Single positivity conditions for spinless fermions on a triangular prism

The c are fermion operators, and n = c†c. There are N particles. Enclose the lowest eigenvalue E₀ of
  H = 4n₁n₂ + 4n₁n₃ + 4n₁n₄ + 4n₂n₃ + 4n₂n₅ + 4n₃n₆ + 4n₄n₅ + 4n₄n₆ + 4n₅n₆ − (c†₁c₂ + c†₁c₃ + c†₁c₄ + c†₂c₃ + c†₂c₅ + c†₃c₆ + c†₄c₅ + c†₄c₆ + c†₅c₆ + h.c.); N = 4

Bounds are rounded outwards (lower ones down, upper ones up). Percentages come from the rounded numbers as printed.

H is unchanged by complex conjugation and the site permutations (1 5 3 4 2 6) and (1 2)(4 5). Average the ground state over the group that these generate, and write ≃ between operators that then have equal means. Then H ≃ −12c†₁c₂ − 6c†₁c₄ + 24n₁n₂ + 12n₁n₄. The aim is to write this as a constant plus positive multiples of operators P with ⟨P⟩ ≥ 0. Below, |A|² is A†A. The standard conditions D, Q and G are A†A for A made of cc, c†c† and c†c, while T1 and T2 are A†A + AA† for ccc and c†cc.

With inequalities on single sites and bonds, the operators are
  P₁ = Σn − 4 ≃ −4 + 6n₁ (mean 0)
  P₂ = (1 − n₁)(1 − n₂) = 1 − n₁ − n₂ + n₁n₂ ≃ 1 − 2n₁ + n₁n₂ (Q)
  P₃ = |n₁(1 − n₂) − c†₁c₂|² = n₁ + n₂ − 2n₁n₂ − (c†₁c₂ + h.c.) ≃ 2n₁ − 2c†₁c₂ − 2n₁n₂
  P₄ = (1 − n₁)(1 − n₄) = 1 − n₁ − n₄ + n₁n₄ ≃ 1 − 2n₁ + n₁n₄ (Q)
  P₅ = |n₁(1 − n₄) − c†₁c₄|² = n₁ + n₄ − 2n₁n₄ − (c†₁c₄ + h.c.) ≃ 2n₁ − 2c†₁c₄ − 2n₁n₄
Then H ≃ 15P₁ + 36P₂ + 6P₃ + 18P₄ + 3P₅ + 6, so E₀ ≥ 6.

Allowing triangles too, the new operators are
  P₆ = |c†₁ + c†₂ + c†₃|² = 3 − n₁ − n₂ − n₃ − (c†₁c₂ + c†₁c₃ + c†₂c₃ + h.c.) ≃ 3 − 3n₁ − 6c†₁c₂
  P₇ = n₁n₂n₃ + (1 − n₁)(1 − n₂)(1 − n₃) = 1 − n₁ − n₂ − n₃ + n₁n₂ + n₁n₃ + n₂n₃ ≃ 1 − 3n₁ + 3n₁n₂ (T1)
Then H ≃ 10P₁ + 18P₄ + 3P₅ + 2P₆ + 8P₇ + 8, so E₀ ≥ 8.

For an upper bound, take the state (unnormalized; a ket lists its sites' occupations, and its own creation operators stand in the order of those sites):
  2|111100⟩ + 2|111010⟩ + 2|111001⟩ − 5|110101⟩ − 5|110011⟩ + 5|101110⟩ − 5|101011⟩ + 2|100111⟩ + 5|011110⟩ + 5|011101⟩ + 2|010111⟩ + 2|001111⟩ on sites 1, 2, 3, 4, 5 and 6, with ⟨c†₁c₂⟩ = ⟨c†₁c₃⟩ = ⟨c†₂c₃⟩ = ⟨c†₄c₅⟩ = ⟨c†₄c₆⟩ = ⟨c†₅c₆⟩ = 1/6, ⟨c†₁c₄⟩ = ⟨c†₂c₅⟩ = ⟨c†₃c₆⟩ = 20/87, ⟨n₁n₂⟩ = ⟨n₁n₃⟩ = ⟨n₂n₃⟩ = ⟨n₄n₅⟩ = ⟨n₄n₆⟩ = ⟨n₅n₆⟩ = 31/87, ⟨n₁n₄⟩ = ⟨n₂n₅⟩ = ⟨n₃n₆⟩ = 1/3
This gives −12·(1/6) − 6·(20/87) = −98/29 from the hopping and 24·(31/87) + 12·(1/3) = 364/29 from the interaction. So ⟨H⟩ = 266/29 ≤ 9.1725.

Hence 8 ≤ E₀ ≤ 9.1725, a gap of 35% of the energy that the trial state gains by hopping (3.379). Numerically (uncertified) E₀ ≈ 9.1716, so the lower bound has over 99% of the slack.